Four quantum particles joined as a chain of four: bounds from springs

Four distinguishable particles of mass 1, except that number 4 has mass 2, move in the three-dimensional continuum at zero total momentum. They are bonded along 12, 23, 34, and H = Σpᵢ²/2mᵢ + Σ_bonds v(r), with ħ = 1. Bound the ground-state energy E for v = ln r and v = r.

Bounds are rounded outwards (lower ones down, upper ones up), and the constants in their formulas in the safe direction. Percentages come from the printed numbers.

If the kinetic energy is at least Σap², with each p conjugate to its bond, then E is at least the sum of the lowest levels e(a) of ap² + v. The naive split divides each particle's 1/2m equally among its bonds. Any springs kr²/2 on the bonds give a split that wastes nothing: if their ground state has ⟨r²⟩ = (3/2)D on a bond, then a = kD²/2 and p = Σₗ⟨rₗ·r⟩pₗ/⟨r²⟩ (optimized Hall–Post). In the tables D, a and e are rounded down in turn, and sums count each bond of a row. For k = 1 the normal modes' z = ω² solve 2z³ − 11z² + 16z − 5 = 0, and are 0.429, 1.76, 3.31, so Σω = ΣD ≈ 3.801.
bonds | naive a | D | a
12 | 1/2 + 1/4 = 3/4 | 1.358608 | 0.922907
23 | 1/4 + 1/4 = 1/2 | 1.293786 | 0.836941
34 | 1/4 + 1/4 = 1/2 | 1.148765 | 0.659830

For v = ln r, scaling gives e(a) ≥ 1.04433 + (ln a)/2. The best springs obey k ∝ 1/D, solved by iteration (0.03 s) and rounded.
bond | naive e | e at k = 1 | tuned k | D | a | e
12 | 0.9004 | 1.00421 | 0.73 | 1.58554 | 0.91758 | 1.00132
23 | 0.6977 | 0.95532 | 0.81 | 1.43201 | 0.83051 | 0.95147
34 | 0.6977 | 0.83644 | 1 | 1.15710 | 0.66944 | 0.84367
Summing over bonds gives E ≥ 2.2958 (naive), 2.79597 (k = 1) and 2.79646 (tuned k). Parabolas α + 0.331 kr²/2 that touch v lie above it, so envelope theory gives Σα + (3/2)Σω ≤ 0.4212 + 5.2118 × √0.331, and E ≤ 3.4197. A Gaussian with variances sD has ⟨H⟩ ≤ 1.3030/s + 1.5 ln s + 1.5775, so E ≤ 2.8664 at s = 0.869. Write it as exp(−ρ²/4s). Any function of this hyperradius ρ sees at most −0.57912∇² + 3 ln ρ − 1.5455 in 9 dimensions, the operator that reproduces those terms, so E ≤ 2.8397. On a tree, a product of two-body ground states has no cross terms, so E ≤ 2 e(1) + e(3/4) ≤ 2.9892, as e(1) ≤ 1.04434. A sum of 50 Gaussians reaches 2.8047 (4.7 s).
Thus 2.79646 ≤ E ≤ 2.8047. Relative to ⟨T⟩ = 1.5, the three splits fall short by 34%, 0.58% and 0.55%, and the envelope misses by 41%. Tuning the springs closes 6% of the gap left at k = 1.

For v = r, scaling gives e(a) ≥ 2.3381 a^(1/3). The best springs obey k ∝ 1/√D, solved by iteration (0.03 s) and rounded.
bond | naive e | e at k = 1 | tuned k | D | a | e
12 | 2.1243 | 2.276402 | 0.9 | 1.430800 | 0.921234 | 2.275026
23 | 1.8557 | 2.203406 | 0.93 | 1.339769 | 0.834666 | 2.201408
34 | 1.8557 | 2.035512 | 1 | 1.151692 | 0.663197 | 2.038968
Summing over bonds gives E ≥ 5.8357 (naive), 6.515320 (k = 1) and 6.515402 (tuned k). Parabolas α + 0.693 kr²/2 that touch v lie above it, so envelope theory gives Σα + (3/2)Σω ≤ 2.2990 + 5.5281 × √0.693, and E ≤ 6.9010. A Gaussian with variances sD has ⟨H⟩ ≤ 1.38203/s + 5.46841 √s, so E ≤ 6.5341 at s = 0.635. Functions of its hyperradius see at most −0.614236∇² + 1.87405 ρ in 9 dimensions, so E ≤ 6.5264. On a tree, a product of two-body ground states has no cross terms, so E ≤ 2 e(1) + e(3/4) ≤ 6.8006, as e(1) ≤ 2.33811. A sum of 50 Gaussians reaches 6.5174 (5.2 s).
Thus 6.515402 ≤ E ≤ 6.5174. Relative to the best upper bound, the three splits fall short by 10%, 0.032% and 0.031%, and the envelope misses by 5.9%. Tuning the springs closes 4% of the gap left at k = 1.